Heat-bath dynamics of the paths of a 3-state Markov chain

A doubly infinite sequence of the letters a, b, c is a stationary Markov chain, whose transition matrix is [[3,2,1], [4,0,2], [2,2,2]]/6. At rate 1 each site is redrawn given all the others. Bound the generator's gap Δ in equilibrium.

All bounds are rounded outwards (lower ones down, upper ones up). The percentage width comes from the printed bounds, as does the percentage after “at least”, which is rounded down.

Minus the generator is H = Σhᵢ, with projectors hᵢ = 1 − (conditional average over site i). In each context, with a dot for that site, the odds of a:b:c are
9:8:2 in a·a
3:0:1 in a·b b·a
3:4:2 in a·c c·a
2:0:1 in b·b
1:0:1 in b·c c·b
1:2:2 in c·c
The moves connect all fillings of 2 or more sites, so only constants are invariant.

Path coupling gives Δ ≥ κ if a one-site difference between two copies always heals faster, by κ, than it spreads. The same update rule extends to forbidden configurations, so the copies may pass through those. The difference heals at rate 1, and spreads at the total variation by which it shifts a neighbour's law. When the site beyond is a, b, c, that is:
difference | either side | worst total
a/b | 8/19, 1/12, 4/9 | 8/9
a/c | 8/57, 1/4, 8/45 | 1/2
b/c | 4/9, 1/6, 2/5 | 8/9
So κ = 1 − 8/9 = 1/9.

On 2 free sites (in parentheses) between fixed ones, the slowest blocks of H are
a(aa,ab,ac,ba,bc,ca,cb,cc)a: [[720,−288,−72,−288,0,−72,0,0], [−324,567,−72,0,0,0,−171,0], [−324,−288,1068,0,−304,0,0,−152], [−324,0,0,567,−171,−72,0,0], [0,0,−228,−513,893,0,0,−152], [−324,0,0,−288,0,1068,−304,−152], [0,−513,0,0,0,−228,893,−152], [0,0,−228,0,−304,−228,−304,1064]]/684, characteristic polynomial x(x − 2)³(171x² − 290x + 110)(171x² − 394x + 214), eigenvalues 0, 0.573, 0.877, 1.12, 1.43, …
a(aa,ab,ac,ba,bc,ca,cb,cc)c (and 1 more with this spectrum): characteristic polynomial x(x − 2)³(54x² − 108x + 53)(95x² − 190x + 77), eigenvalues 0, (95 − 3√190)/95, (18 − √6)/18, (18 + √6)/18, (95 + 3√190)/95, …

A short certificate, checked exactly, is M = {h₁,h₂} + ΣᵢΣ_P aᵢ(P) Pᵢ ≥ 0, where h = ΣP, with one projector P for each context:
context | a₁, a₂ | 1 − Σa
a·a | 0.43, 0.44 | 0.13
a·b, c·b | 0.6, 0.27 | 0.13
a·c, b·b | 0.4, 0.47 | 0.13
b·a, b·c | 0.25, 0.62 | 0.13
c·a, c·c | 0.45, 0.42 | 0.13
The anticommutators have total weight 1 at distance 1, as in H², and farther terms commute and have products ≥ 0. So the translates of M add up to at most H² − 0.13H, and Δ ≥ 0.13.

The transfer matrix on a, b, c is [[3,2,1], [4,0,2], [2,2,2]]/6. From (3x + 1)(6x − 1)(x − 1) = 0 its top eigenvalue is 1, with left vector (2, 1, 1) and right (1, 1, 1). So P(aa) = 1/4, P(ab) = 1/6, P(ac) = 1/12, P(ba) = 1/6, P(bc) = 1/12, P(ca) = 1/12, P(cb) = 1/12, P(cc) = 1/12.

Upper bounds. A test function Σₓe^(ikx)uₓ gives Δ ≤ f/S, its Dirichlet form over its variance, per site. Below, [w] is 1 where the string w occurs and 0 elsewhere. For u = [b] at k = π, f sums probability × rate × |change|² over one direction of each move that contributes: a(b→a)a 1/9 × 9/19 × 1; a(b→a)c 1/18 × 1/3 × 1; a(c→b)a 1/36 × 8/19 × 1; a(c→b)c 1/36 × 4/9 × 1; c(b→a)a 1/18 × 1/3 × 1; c(b→a)c 1/36 × 1/5 × 1; c(c→b)a 1/36 × 4/9 × 1; c(c→b)c 1/36 × 2/5 × 1. S is the Fourier sum of the covariances at all distances. The best few distinct bounds from each length of string, with k the best multiple of π/2 or π/3 for each u:
u | mean | covariance at distance 0, 1, … | k | S | f | Δ ≤
[b] | 1/4 | 3/16, −1/16, 1/48 | π | 3/8 | 0.1427 | 0.381
[a] − [b] | 1/4 | 11/16, −7/48, 1/16 | π | 65/56 | 0.5536 | 0.477
[a] − [c] | 1/4 | 11/16, 5/48, 1/48 | 0 | 151/160 | 0.6435 | 0.682
[b] − [c] | 0 | 1/2, −1/12, 1/24 | π | 11/14 | 0.4104 | 0.523
[ab] | 1/6 | 5/36, −1/36, 1/108 | π | 2/9 | 0.1484 | 0.668
[bc] | 1/12 | 11/144, −1/144, 1/432 | π | 7/72 | 653/6480 | 653/630
[aba] | 1/9 | 8/81, −1/81, 1/81 | π | 85/567 | 0.152 | 1.02
[bab] | 1/18 | 17/324, −1/324, 1/108 | π | 7/81 | 889/9234 | 127/114
Optimizing u on 2, 3, 4, 5, 6 sites (5, 14, 38, 104, 284 parameters, 0.5 s) gives Δ ≤ 0.381, 0.367399, 0.367393, 0.367392, 0.367392 at k = π.

Lower bounds. Let εₘ be the least nonzero level of m consecutive terms with the worst fixed boundary. Terms more than 1 apart commute, so their products are ≥ 0, and ‖h‖ ≤ 1. Squaring the block and adding its translates, as Knabe did, then gives Δ ≥ (mεₘ − 1)/(m − 1). Gosset and Mozgunov's weights j(m + 1 − j) on the terms give (35/32)(ε₅ − 1/7) at m = 5. More flexibly, a semidefinite program makes Σᵢⱼhᵢhⱼ/(m − |i − j|) − γΣhᵢ/m + Y⊗1 − 1⊗Y ≥ 0 on the block, where Y acts on the excited states of m − 1 terms, within each class of strings that they connect. Over all translates Y cancels and only distant products are missing, so H² ≥ γH and Δ ≥ γ.
m | largest matrix | εₘ ≥ | that boundary | Knabe | Gosset–Mozgunov | unknowns in Y | γ | seconds
2 | 8 | 0.5647 | a…c | 0.1294 | 0.1294 | 17 | 0.138 | 0.05
3 | 22 | 0.4853 | a…c | 0.227 | 0.257 | 178 | 0.346 | 0.1
4 | 60 | 0.4476 | a…c | 0.263 | 0.294 | 1470 | 0.367388 | 1
5 | 164 | 0.4253 | c…c | 0.281 | 0.308 | – | not run | 0.08

What mattered at m = 4. Each version of that inequality is limited by a worst block state (uncertified), whose products at distance 0, 1, … add up to about the best γ, in units of its energy. With Y = 0 it has 16, 34, 34, 16% of its energy on successive terms, whereas Y forces equal shares.
version | % of its energy in the leading contexts | products by distance | γ
Y = 0 | a·c: 27, c·a: 27, c·c: 24, a·a: 22, the rest: <1 | 1.000, −0.758, 0.038, ≈0 | 0.280
no products beyond distance 1 | a·a: 45, a·c: 22, c·a: 22, c·c: 11, the rest: <1 | 1.000, −0.751 | 0.248
full | a·a: 45, a·c: 22, c·a: 22, c·c: 11, the rest: <1 | 1.000, −0.670, 0.038, ≈0 | 0.367388

So 0.367388 ≤ Δ ≤ 0.367392, a width of 0.0011% of the upper bound. The level ε₅ exceeds Δ by at least 15%.